Two qubits with Heisenberg exchange, and one mode with rotating-wave coupling

With Pauli matrices X, Y, Z and an untruncated oscillator a, in units of a's quantum,
H = 1.5(Z₁ + Z₂) + X₁X₂ + Y₁Y₂ + Z₁Z₂ + a†a + [(0.4X₂ − 0.4iY₂)a† + h.c.].
Bound the ground energy E from below, by sums of squares and by constraints on the ground state's moments.

Bounds are rounded outwards (lower ones down, upper ones up). Gaps and percentages come from the printed numbers.

H is real and commutes with Z₁Z₂(−1)^(a†a). A Ritz state with up to 2 quanta gives E ≤ −3.15406592, which is S ≈ 0.154 below the uncoupled level at −3.000. Dropping the square A†A with A = 0.4X₂ − 0.4iY₂ + a leaves −0.32 + 1.5Z₁ + 1.18Z₂ + X₁X₂ + Y₁Y₂ + Z₁Z₂, so E ≥ −3.3455, a gap of 1.2 S.

Any other squares A†A may be dropped too, if what remains acts on the qubits alone. Letting A combine a, a† and qubit operators of the same symmetry gives −3.1670, closing 93% of that gap. Further terms in A, the best pair first, with the runners-up in brackets:
Z₁a and Z₁a†: −3.15406593, 99.99999% closed (in their place, the pair with Z₂a would reach about −3.15406593 and that with Z₁Z₂a −3.15406593).

Pruned and rounded, such a certificate is H = R + Σ Qᵢⱼvᵢ†vⱼ, with Q positive semidefinite and given by its lower triangle:
v = (iY₂, X₁Z₂, iY₁Z₂, Z₁X₂, a, a†, Z₁a, Z₁a†),
Q = [0.327; 0.5, 0.89; 0.035, 0.041, 0.026; 0.25, 0.5, 0.035, 0.327; −0.277, −0.279, −0.071, −0.101, 0.451; 0.123, 0.195, 0.013, 0.101, −0.099, 0.049; 0.101, 0.279, 0.071, 0.277, −0.041, 0.048, 0.451; 0.101, 0.195, 0.013, 0.123, −0.048, 0.041, 0.099, 0.049].
Expanding reproduces H's terms with oscillators, here up to adjoints:
X₂a: 0.277 + 0.123 = 0.4
iY₂a: 0.277 + 0.123 = 0.4
a†a: 0.451 + 0.049 + 0.451 + 0.049 = 1
X₁Z₂a: −0.279 + 0.195 + 0.071 + 0.013 = 0
iY₁Z₂a: −0.279 + 0.195 + 0.071 + 0.013 = 0
Z₁X₂a: −0.101 + 0.101 = 0
iZ₁Y₂a: −0.101 + 0.101 = 0
a²: −0.099 + 0.099 = 0
Z₁a²: −0.048 + 0.048 = 0
Z₁a†a: −2·0.041 + 2·0.041 = 0
What remains is R = −1.668 + 1.5(Z₁ + Z₂) + 1.5Z₁Z₂, whose lowest eigenvalue gives E ≥ −3.168. This short version closes 93% of the first gap.

Allowing every A that is linear in the oscillator is the same as minimizing ⟨H⟩ over moments of degree 2 with all ⟨A†A⟩ ≥ 0, and gives −3.15406593. An eigenstate also has ⟨[H, O]⟩ = 0.
A ground state has ⟨O†[H, O]⟩ ≥ 0 as well, since O cannot lower its energy. One case limits the fourth moment:
O = a²: ⟨0.8X₂a†²a − 0.8iY₂a†²a + 2a†²a²⟩ ≤ 0.

With O running over the products whose commutator fits the degree, and ⟨Oᵢ†[H, Oⱼ]⟩ a positive matrix, these constraints leave the bound at −3.15406593, a gap of 6.5e-8 S, both at degree 2 (27 moments, 20 ms) and at degree 4 (65 moments, 50 ms). The solver's residuals are bounded with the ground state's ‖aᵏψ‖ ≤ 0.8ᵏ, which follows from taking those powers for O. Maximizing ⟨H⟩ under all the constraints gives E ≤ −3.1540659 with no trial state.

With ⟨H⟩ held below the Ritz bound, the squares and commutators of degree 4, with the limits on fourth moments, enclose these moments of the equal mixture of ground states:
moment | optimum with squares of degree 2 (uncertified) | proved
⟨Z₁⟩ | −0.138 | [−0.1380, −0.1379]
⟨Z₂⟩ | within 1e-4 of 0 | [−0.0001, 0.0001]
⟨X₁X₂⟩ | −0.928 | [−0.9285, −0.9284]
⟨Y₁Y₂⟩ | −0.928 | [−0.9285, −0.9284]
⟨Z₁Z₂⟩ | −0.862 | [−0.8621, −0.8620]
⟨X₂a⟩ | −0.186 | [−0.1857, −0.1856]
⟨iY₂a⟩ | −0.186 | [−0.1857, −0.1856]
⟨a²⟩ | within 1e-4 of 0 | [−0.0001, 0.0001]
⟨a†a⟩ | 0.069 | [0.0689, 0.0690]